Electron capture from hydrogen (n = 2) into F⁸⁺ (n = 13)

An electron in ℝ³ has H = −½Δ − 9/r_A − 1/r_B in atomic units, with A and B fixed R apart. In ξ = (r_A+r_B)/R and η = (r_B−r_A)/R, the level 14rσ of FH⁹⁺ has axial angular momentum m = 0, no node in ξ and 13 nodes in η, and 15tσ has one more in η (the names are those of the united atom). How close do their energies E come for 50 ≤ R ≤ 80?

Bounds are rounded outwards (lower ones down, upper ones up). Percentages and the tables' bounds on the gap come from the printed numbers.

A's n = 13 parabolic state with n₁ = 0, n₂ = 12 has E ≈ −0.2396 − 1/R − 26/R² − 726.1/R³, and B's n = 2 state with n₂ = 1 has E ≈ −1/8 − 9/R − 27/R² − 54/R³. To order 1/R these uncertified curves meet at 8/(155/1352) = 69.8, and with all their terms at 68.7. Their combinations have 12 + 1 = 13 or 14 nodes in η.

With E = −2p²/R², 2r_Ar_B(H−E) is the sum of X = −∂(ξ²−1)∂ + p²(ξ²−1) − 10Rξ on ξ > 1 and Y = −∂(1−η²)∂ + p²(1−η²) − 8Rη on |η| < 1. Both levels use X's lowest eigenvalue α, with Y's 14th or 15th β. Those never coincide, so 14rσ and 15tσ can't cross. As α + β grows with p and vanishes at a level, the level is above a trial energy exactly when α + β > 0 there. On Laguerre and Legendre series, X and Y are diagonal plus a sum of squares. Dropping the squares beyond a cut gives exact floors under α and β, and zeroing the coefficients beyond it gives ceilings.
At R = 67.69 and p = 24.615, 14rσ has α ≤ −642.63 and β ≤ 642.62, so α + β ≤ −0.01, and 15tσ has α ≥ −642.64 and β ≥ 642.66, so α + β ≥ 0.02. In Y, 605.9(1−η²) − 541.5η crests at η = −0.45 with the value 726.9, 84.3 above 14rσ's β ≈ 642.6, so the electron has to tunnel from B to A.

At 67.69, cuts at N Laguerre and L Legendre terms give:
N | L | 14rσ | 15tσ | apart by at least | time
3 | 29 | [−0.619, −0.264] | [−0.490, −0.238] | overlap | 20 ms
3 | 32 | [−0.359, −0.264] | [−0.306, −0.253] | overlap | 20 ms
3 | 35 | [−0.2705, −0.2644] | [−0.2651, −0.2618] | overlap | 20 ms
3 | 38 | [−0.26523, −0.26446] | [−0.26506, −0.26427] | overlap | 20 ms
4 | 41 | [−0.264494, −0.264482] | [−0.264454, −0.264442] | 0.000028 | 20 ms
5 | 45 | [−0.2644845, −0.2644844] | [−0.2644450, −0.2644449] | 0.0000394 | 20 ms

From 50 to 80 the two trade places. The last column has each one's probability (uncertified) of being on B's side of the crest in Y's potential.
R | 14rσ | 15tσ | gap ≤ | on B
50 | [−0.318, −0.317] | [−0.287, −0.286] | 0.032 | 0.73, 0.10
67.62 | [−0.26463, −0.26462] | [−0.26451, −0.26450] | 0.00013 | 0.97, 0.03
67.67 | [−0.264519, −0.264518] | [−0.264468, −0.264467] | 5.2×10⁻⁵ | 0.82, 0.18
67.69 | [−0.26448445, −0.26448444] | [−0.26444496, −0.26444495] | 3.95×10⁻⁵ | 0.53, 0.47
67.71 | [−0.264461, −0.264460] | [−0.264413, −0.264412] | 4.9×10⁻⁵ | 0.21, 0.79
67.75 | [−0.264429, −0.264428] | [−0.264332, −0.264331] | 9.8×10⁻⁵ | 0.04, 0.96
80 | [−0.259, −0.258] | [−0.243, −0.242] | 0.017 | <0.01, >0.99

A table says nothing between its rows, but the product RE falls as R grows, by the virial theorem. So on a stretch [x, y] the gap is at least (y × 15tσ's floor at y − x × 14rσ's ceiling at x)/y. For instance,
on [75.5, 80], (75.5×0.26 − 80×0.243)/80 ≥ 0.00237;
on [72.6, 75.5], (72.6×0.261 − 75.5×0.25)/75.5 ≥ 0.000974;
on [70.8, 72.6], (70.8×0.2626 − 72.6×0.2546)/72.6 ≥ 0.00148;
on [67.6959, 67.7023], (67.6959×0.264476 − 67.7023×0.264427)/67.7023 ≥ 2.39×10⁻⁵;
on [67.6899, 67.6959], (67.6899×0.264484 − 67.6959×0.264437)/67.6959 ≥ 2.35×10⁻⁵;
on [67.6836, 67.6899], (67.6836×0.264494 − 67.6899×0.264446)/67.6899 ≥ 2.33×10⁻⁵;
on [51.9, 58.3], (51.9×0.31 − 58.3×0.273)/58.3 ≥ 0.00296;
on [50, 51.9], (50×0.317 − 51.9×0.283)/51.9 ≥ 0.0223.
35 stretches prove a gap of at least 2.00×10⁻⁵, 55 stretches (1.7 s) prove 3.60×10⁻⁵, and 99 stretches (3.2 s) prove 3.88×10⁻⁵. So the least gap is in [3.88×10⁻⁵, 3.95×10⁻⁵], which fixes it to 1.8%; its top end is 0.032% of hydrogen's n = 2 binding energy.

The slopes of the two series differ by 8/R² + 2/R³ − 2016/R⁴ = 0.00166 at R = 67.7. With that, Landau–Zener theory (no bound) gives even odds of capture in one passage at the radial speed π(3.95×10⁻⁵)²/(2 ln 2 × 0.00166) = 2.1×10⁻⁶.